A spin-4 Bose gas with collision energies 5, 6, 3, 0, 2: bounds for all particle numbers

N bosons of spin f = 4 share one spatial mode, so each has 9 states. With n_F the number of pairs of total spin F = 0, 2, 4, 6, 8,
H = 5 n₀ + 6 n₂ + 3 n₄ + 2 n₈.
Bound the ground-state energy E_N for every N, and the energy per pair e = lim 2E_N/N².

After allowing for any numerical error, bounds are rounded outwards (lower ones down, upper ones up). Gaps and percentages come from the printed numbers.

The energy per pair is linear in the fractions x_F of pairs with each F, and any condensate bounds it from above. In one Zeeman state the x_F are squared Clebsch–Gordan coefficients, and the energies are about 2 for |4⟩, 1.067 for |3⟩, 1.806 for |2⟩, 2.621 for |1⟩ and 2.668 for |0⟩. The lowest has x = (0, 0, 0, 7/15, 8/15) and the energy 16/15. Among all superpositions of two Zeeman states, the following have the two lowest interior minima. The state √p |4⟩ + √(1 − p) |1⟩ has 2 p² + (2624/1001) (1 − p)² + (4/5) p(1 − p), which is at most 1.331 at p = 0.581. The state √p |4⟩ + √(1 − p) |2⟩ has 2 p² + (1291/715) (1 − p)² + (28/15) p(1 − p), which is 36743/26000 ≤ 1.414 at p = 9/20. A search over all 9 amplitudes finds nothing below the best of these, so e ≤ 1.067, with x ≈ (0, 0, 0, 0.467, 0.533).

For k = 1, …, 8, the rank-k multipole's square, N + 2 Σ R_k(F) n_F with the 6j symbol R_k(F) = 9{4 4 F; 4 4 k}, isn't negative. So G_k = Σ R_k(F) x_F ≥ −1/(N − 1), which tends to 0. Minimizing over the x_F under such conditions bounds e from below. Start from e ≥ 0 at x₆ = 1, and each time impose the violated one that gains most.
1. G₂ = (1540 x₀ + 883 x₂ − 230 x₄ − 791 x₆ + 784 x₈)/1540 is −0.514 there. Imposing G₂ ≥ 0 gives e ≥ 1.004, at x₆ = 112/225 and x₈ = 113/225. In its place, G₃ (which was −0.15) would give 0.737.
All 8 now hold. As Σ x_F = 1,
5 x₀ + 6 x₂ + 3 x₄ + 2 x₈ = 226/225 + (88/45) G₂ + (51/25) x₀ + (678/175) x₂ + (1201/525) x₄,
so for every N, (226/225) N(N − 1) − (88/45) N ≤ 2E_N ≤ (16/15) N(N − 1).

Unrounded, the best condensate has G₁ ≈ 0.45, G₂ ≈ 0.032, G₃ ≈ 0.064, G₄ ≈ 0.22, G₅ ≈ 0.21, G₆ ≈ 0.10, G₇ ≈ 0.025, G₈ ≈ 0.0026. With its energy rounded up to 1.067, the excess of 0.063 over 1.004 comes from the certificate's terms (multiplier times value in the unrounded state), led by (88/45)·0.0318 for G₂ (99%). The other 1% is rounding.

Any q of the bosons have at least the q-particle ground energy, so that energy per pair also bounds e. It can be taken for the plain H, or after subtracting the best multiples of the G_k.
q | levels | e ≥, plain | e ≥, with G_k | gap | time
2 | 5 | 0.000 | 1.004 | 5.9% | <1 ms
3 | 13 | 0.533 | 1.004 | 5.9% | 30 ms
4 | 33 | 0.711 | 1.004 | 5.9% | 50 ms
6 | 151 | 0.853 | 1.004 | 5.9% | 70 ms
8 | 526 | 0.914 | 1.004 | 5.9% | 0.3 s
Gaps are shares of 32/15 − 1.067, the gain over the mean pair energy. So 1.004 ≤ e ≤ 1.067. With the energy capped at that upper bound, the linear program proves that the optimal condensate has x₀ ≤ 0.029 and a spin per boson, √(20 G₁), of 2.69 to 3.01.

At finite N, the bounds on E_N are:
N | ≥ (same certificate) | ≥ (linear program at this N) | ≤ (diagonalization) | ≤ (condensate)
6 | 9.2 | 9.2 | 12.9 | 16.0
8 | 20.3 | 20.3 | 25.7 | 29.9
9 | 27.3 | 27.3 | 33.7 | 38.4
12 | 54.5 | 54.5 | 64.1 | 70.4
16 | 104.8 | 104.8 | 119.5 | 128.0